Is there a gap in a qubit chain with the move 1001 ↔ 1100?

Each site of an infinite chain has the states |0⟩, |1⟩, and H = Σhᵢ, where hᵢ acts on 4 consecutive sites as P₁ + (1/2)P₂, with orthogonal projectors on
P₁: |1001⟩ − 3|1100⟩
P₂: |0100⟩
Bound Δ, the infimum of the positive spectrum over all finite defects and domain walls between zero-energy states.

All bounds are rounded outwards (lower ones down, upper ones up). The percentage width comes from the printed bounds, as does the percentage after “at least”, which is rounded down.

The moves conserve the count N(1). Up to period 3, the repeating patterns on which no term acts are 0, 1, 01 and 011.

Upper bounds. H maps a finite defect in such patterns only to other shapes and positions of it, and any positive level among these is at least Δ. A search of hundreds of defects for low levels gave these examples:
- …000 1110 0101…, …000 11001 1010…, …000 10011 1010… and …000 111100 0101… form a closed class, which stays in place. On it 10H = [[10,−3,0,−3], [−3,10,−3,0], [0,−3,6,0], [−3,0,0,9]]. Here the lowest level is at most 0.3828, a root of 2000x⁴ − 7000x³ + 8540x² − 4260x + 729.
- …000 11110 0101…, …000 111001 1010…, …000 110011 1010…, …000 100111 1010… and …000 1111100 0101… form a closed class, which stays in place. On it 10H = [[10,−3,0,0,−3], [−3,10,−3,0,0], [0,−3,10,−3,0], [0,0,−3,6,0], [−3,0,0,0,9]]. Here the lowest level is at most 0.3789.
- …000 11111110 0101… belongs to a closed class of 8 shapes, which stays in place. Here the lowest level is at most 0.3756.
- …000 100 111… reaches more than 1000 shapes. Keeping 3, 10, 40, 200, 1000 of them, always adding the narrowest neighbour (widths up to 5, 12, 42, 202, 1002), and minimizing ⟨H²⟩/⟨H⟩, which ignores zero modes, gives Δ ≤ 0.414, 0.37534, 0.375001, 0.375001, 0.375001.

On 5 sites, h₁+h₂ splits the strings on which it acts into connected classes:
00100 (and 2 more with this spectrum): 1/2
01001 01100: [[6,−3], [−3,9]]/10, characteristic polynomial 20x² − 30x + 9, eigenvalues (15 − 3√5)/20, (15 + 3√5)/20
10010 11000: [[1,−3], [−3,9]]/10, eigenvalues 0, 1
10011 11001 11100: [[1,−3,0], [−3,10,−3], [0,−3,9]]/10, eigenvalues 0, 7/10, 13/10

On 7 sites, h₁+h₂+h₃+h₄ has these lowest classes:
0000100 (and 16 more with this spectrum): 1/2
0001001 0001100 (and 6 more with this spectrum): [[6,−3], [−3,9]]/10, characteristic polynomial 20x² − 30x + 9, eigenvalues (15 − 3√5)/20, (15 + 3√5)/20
0010011 0011001 0011100 (and 2 more with this spectrum): [[6,−3,0], [−3,10,−3], [0,−3,9]]/10, characteristic polynomial 200x³ − 500x² + 372x − 81, eigenvalues 0.391, 0.777, 1.33
0100111 0110011 0111001 0111100: [[6,−3,0,0], [−3,10,−3,0], [0,−3,10,−3], [0,0,−3,9]]/10, characteristic polynomial 2000x⁴ − 7000x³ + 8540x² − 4260x + 729, eigenvalues 0.383, 0.633, 1.05, 1.44
1001001 1001100 1100001 1100100 1110000: [[7,−3,−3,0,0], [−3,10,0,−3,0], [−3,0,9,0,0], [0,−3,0,15,−3], [0,0,0,−3,9]]/10, characteristic polynomial 5000x⁵ − 25000x⁴ + 47300x³ − 42150x² + 17532x − 2673, eigenvalues 0.365, 0.736, 0.934, 1.22, …
1001111 1100111 1110011 1111001 1111100: [[1,−3,0,0,0], [−3,10,−3,0,0], [0,−3,10,−3,0], [0,0,−3,10,−3], [0,0,0,−3,9]]/10, characteristic polynomial x(100x² − 170x + 61)(100x² − 230x + 121), eigenvalues 0, (17 − 3√5)/20, (23 − 3√5)/20, (17 + 3√5)/20, (23 + 3√5)/20

A short certificate, checked exactly, is M = 0.76{h₁,h₂} + 0.24{h₃,h₄} + 0.3{h₁,h₃} + 0.7{h₂,h₄} + {h₁,h₄} + ΣᵢΣ_P aᵢ(P) g(P) Pᵢ ≥ 0, where h = Σg(P) P:
projector | g | a₁, a₂, a₃, a₄ | g − Σa
P₁ | 1 | 0.2, 0.3, 0.05, 0.11 | 0.34
P₂ | 1/2 | 0.1, 0.01, 0.04, 0.01 | 0.34
The anticommutators have total weight 1 at each distance up to 3, as in H², and farther terms commute and have products ≥ 0. So the translates of M add up to at most H² − 0.34H, and Δ ≥ 0.34.

Lower bounds. Let εₘ be the least nonzero level of m consecutive terms with open ends. Terms more than 3 apart commute, so their products are ≥ 0, and ‖h‖ ≤ 1. Squaring the block and adding its translates, as Knabe did, then gives Δ ≥ (mεₘ − 3²)/(m − 3), which no length below makes positive. More flexibly, a semidefinite program makes Σᵢⱼhᵢhⱼ/(m − |i − j|) − γΣhᵢ/m + Y⊗1 − 1⊗Y ≥ 0 on the block, where Y acts on the excited states of m − 1 terms, within each class of strings that they connect. Over all translates Y cancels and only distant products are missing, so H² ≥ γH and Δ ≥ γ.
m | largest matrix | εₘ ≥ | in the class of | unknowns in Y | γ | seconds
4 | 5 | 0.3654 | 1001001 | 35 | 0.374999 | 0.1
5 | 9 | 0.3512 | 10010011 | – | not run | 0.03
6 | 14 | 0.3464 | 100100111 | – | not run | 0.05
7 | 20 | 0.3446 | 1001001111 | – | not run | 0.1
8 | 28 | 0.3438 | 10010011111 | – | not run | 0.1
9 | 48 | 0.3435 | 100100111111 | – | not run | 0.3

What mattered at m = 4. Each version of that inequality is limited by a worst block state (uncertified), whose products at distance 0, 1, … add up to about the best γ, in units of its energy. With Y = 0 it has 23, ≈0, 76, 1% of its energy on successive terms, whereas Y forces equal shares.
version | % of its energy in the leading parts of h | products by distance | γ
Y = 0 | P₂: 77, P₁: 23 | 0.616, −0.027, −0.373, 0.007 | 0.223
full | P₂: 58, P₁: 42 | 0.708, −0.333, ≈0, ≈0 | 0.374999

So 0.374999 ≤ Δ ≤ 0.375001, a width of under 0.001% of the upper bound. The level ε₉ ≤ 0.3436, with 5, <1, 69, 16, 6, 3, 1, <1, <1% of its energy on successive terms, lies at least 8.3% below Δ: the ends put it inside the bulk gap.